Necessary and sufficient conditions for the well e^(−r) + 12r e^(−3r) to bind

In the continuum in three dimensions, H = −∇² − g v(r) (ħ = 1, mass ½), with v(r) = e^(−r) + 12r e^(−3r). For angular momenta ℓ = 0, 1, 4, 5, 6, 7 and 15, bound the coupling at which the first bound state appears.

Bounds and their coefficients are rounded outwards (lower bounds down, sufficient couplings up). The table of lower bounds and the errors come from the printed numbers.

With t = ln r and λ = ℓ + ½, a sector binds exactly when some w(t), which stands for √r times the radial function, has ∫(w′² + λ²w²) dt < g∫q w² dt, where q = r²v. Hölder's inequality and the sharp Sobolev inequality on the line then require g^p I(p) ≥ C(2λ)^(2p−1), with I(p) = ∫q^p dt and C = p^p Γ(p)²/((p − 1)^(p−1) Γ(2p)) (Glaser–Martin–Grosse–Thirring). p = 1 is Bargmann's condition.

I(1) = ∫ [r e^(−r) + 12r²e^(−3r)] dr = 1 + 8/9 = 17/9 ≈ 1.88889, so g ≥ 18λ/17
I(5/4) = ∫ r^(3/2) (e^(−r) + 12r e^(−3r))^(5/4) dr ≈ 1.67846, so g ≥ 1.7038λ^(6/5)
I(3/2) = ∫ r²(e^(−r) + 12r e^(−3r))^(3/2) dr ≈ 1.52388, so g ≥ 1.9284λ^(4/3)
I(2) = ∫ [r³e^(−2r) + 24r⁴e^(−4r) + 144r⁵e^(−6r)] dr = 3/8 + 9/16 + 10/27 = 565/432 ≈ 1.30787, so g ≥ 2.0193λ^(3/2)
I(3) = ∫ [r⁵e^(−3r) + 36r⁶e^(−5r) + 432r⁷e^(−7r) + 1728r⁸e^(−9r)] dr = 40/243 + 5184/15625 + 311040/823543 + 286720/1594323 ≈ 1.05391, so g ≥ 1.8974λ^(5/3)
I(4) = ∫ [r⁷e^(−4r) + 48r⁸e^(−6r) + 864r⁹e^(−8r) + 6912r¹⁰e^(−10r) + 20736r¹¹e^(−12r)] dr = 315/4096 + 140/729 + 76545/262144 + 489888/1953125 + 1925/20736 ≈ 0.904601, so g ≥ 1.7594λ^(7/4)
I(6) = ∫ [r¹¹e^(−6r) + 72r¹²e^(−8r) + 2160r¹³e^(−10r) + 34560r¹⁴e^(−12r) + 311040r¹⁵e^(−14r) + 1492992r¹⁶e^(−16r) + 2985984r¹⁷e^(−18r)] dr ≈ 0.730710, so g ≥ 1.5720λ^(11/6)
p → ∞ is Hardy's bound. q peaks at r ≈ 1.20, where dq/dr = −r(r − 2)e^(−r) − 36r²(r − 1)e^(−3r) vanishes, and q ≤ 3163/3162 gives g ≥ 0.99968λ².

The resulting lower bounds on g are:
ℓ | p = 1 | 5/4 | 3/2 | 2 | 3 | 4 | 6 | ∞
0 | 0.529 | 0.741 | 0.7652 | 0.713 | 0.597 | 0.523 | 0.441 | 0.249
1 | 1.58 | 2.77 | 3.31 | 3.709 | 3.729 | 3.57 | 3.30 | 2.24
4 | 4.76 | 10.3 | 14.3 | 19.2 | 23.2 | 24.46 | 24.774 | 20.2
5 | 5.82 | 13.1 | 18.7 | 26.0 | 32.5 | 34.7 | 35.791 | 30.2
6 | 6.88 | 16.1 | 23.3 | 33.4 | 42.9 | 46.5 | 48.61 | 42.2
7 | 7.94 | 19.1 | 28.3 | 41.4 | 54.5 | 59.8 | 63.20 | 56.2
15 | 16.4 | 45.6 | 74.5 | 123 | 182 | 213 | 239 | 240

Martin's s-wave condition is g² ∫v dr ∫r²v dr ≥ 1. Here ∫v dr = 1 + 4/3 = 7/3 ≈ 2.33333 and ∫r²v dr = 2 + 8/9 = 26/9 ≈ 2.88889, so g ≥ 0.385.

Any trial w gives a sufficient coupling, the left side's integral over the right's. Calogero's has a kink at r = R, and the Sobolev optimizers are smooth.
ℓ = 0: √min(r/R, R/r) with R = 1.2 gives 1/1.1225, or 0.891. √sech(ln(r/1.2)) gives (3π/8)/1.53535, or 0.76732.
ℓ = 1: min(r/R, R/r)^(3/2) with R = 1.2 gives 3/0.57350, or 5.24. sech²(3 ln(r/1.2)/4) gives (24/5)/1.26061, or 3.808.
ℓ = 4: min(r/R, R/r)^(9/2) with R = 1.2 gives 9/0.21710, or 41.5. sech⁵(9 ln(r/1.2)/10) gives (1536/77)/0.803659, or 24.822.
ℓ = 5: min(r/R, R/r)^(11/2) with R = 1.2 gives 11/0.17895, or 61.5. sech⁵(11 ln(r/1.2)/10) gives (512/21)/0.680484, or 35.829.
ℓ = 6: min(r/R, R/r)^(13/2) with R = 1.2 gives 13/0.15209, or 85.5. sech⁸(13 ln(r/1.2)/16) gives (32768/935)/0.716010, or 48.95.
ℓ = 7: min(r/R, R/r)^(15/2) with R = 1.2 gives 15/0.13219, or 113.5. sech⁸(15 ln(r/1.2)/16) gives (98304/2431)/0.633242, or 63.859.
ℓ = 15: min(r/R, R/r)^(31/2) with R = 1.2 gives 31/0.064397, or 482. sech⁸(31 ln(r/1.2)/16) gives (1015808/12155)/0.322806, or 258.9.

A validated node count gives the true thresholds, and relative errors are measured from the middle of its interval. The table has them for the better upper bound and for the best finite p above. Its last columns share out the latter's loss, unless that is negligible, between the two inequalities, in the true state (uncertified).
ℓ | between | upper bound's error | p | its error | Hölder's share | Sobolev's
0 | 0.767020 and 0.767021 | 0.039% | 3/2 | 0.24% | 88% | 12%
1 | 3.7737 and 3.7738 | 0.91% | 3 | 1.2% | 60% | 40%
4 | 24.7995 and 24.7996 | 0.091% | 6 | 0.10% | 55% | 45%
5 | 35.8124 and 35.8125 | 0.046% | 6 | 0.060% | 55% | 45%
6 | 48.825 and 48.826 | 0.25% | 6 | 0.44% | 54% | 46%
7 | 63.8393 and 63.8394 | 0.031% | 6 | 1.0% | 54% | 46%
15 | 255.93 and 255.94 | 1.2% | 6 | 6.6% | 53% | 47%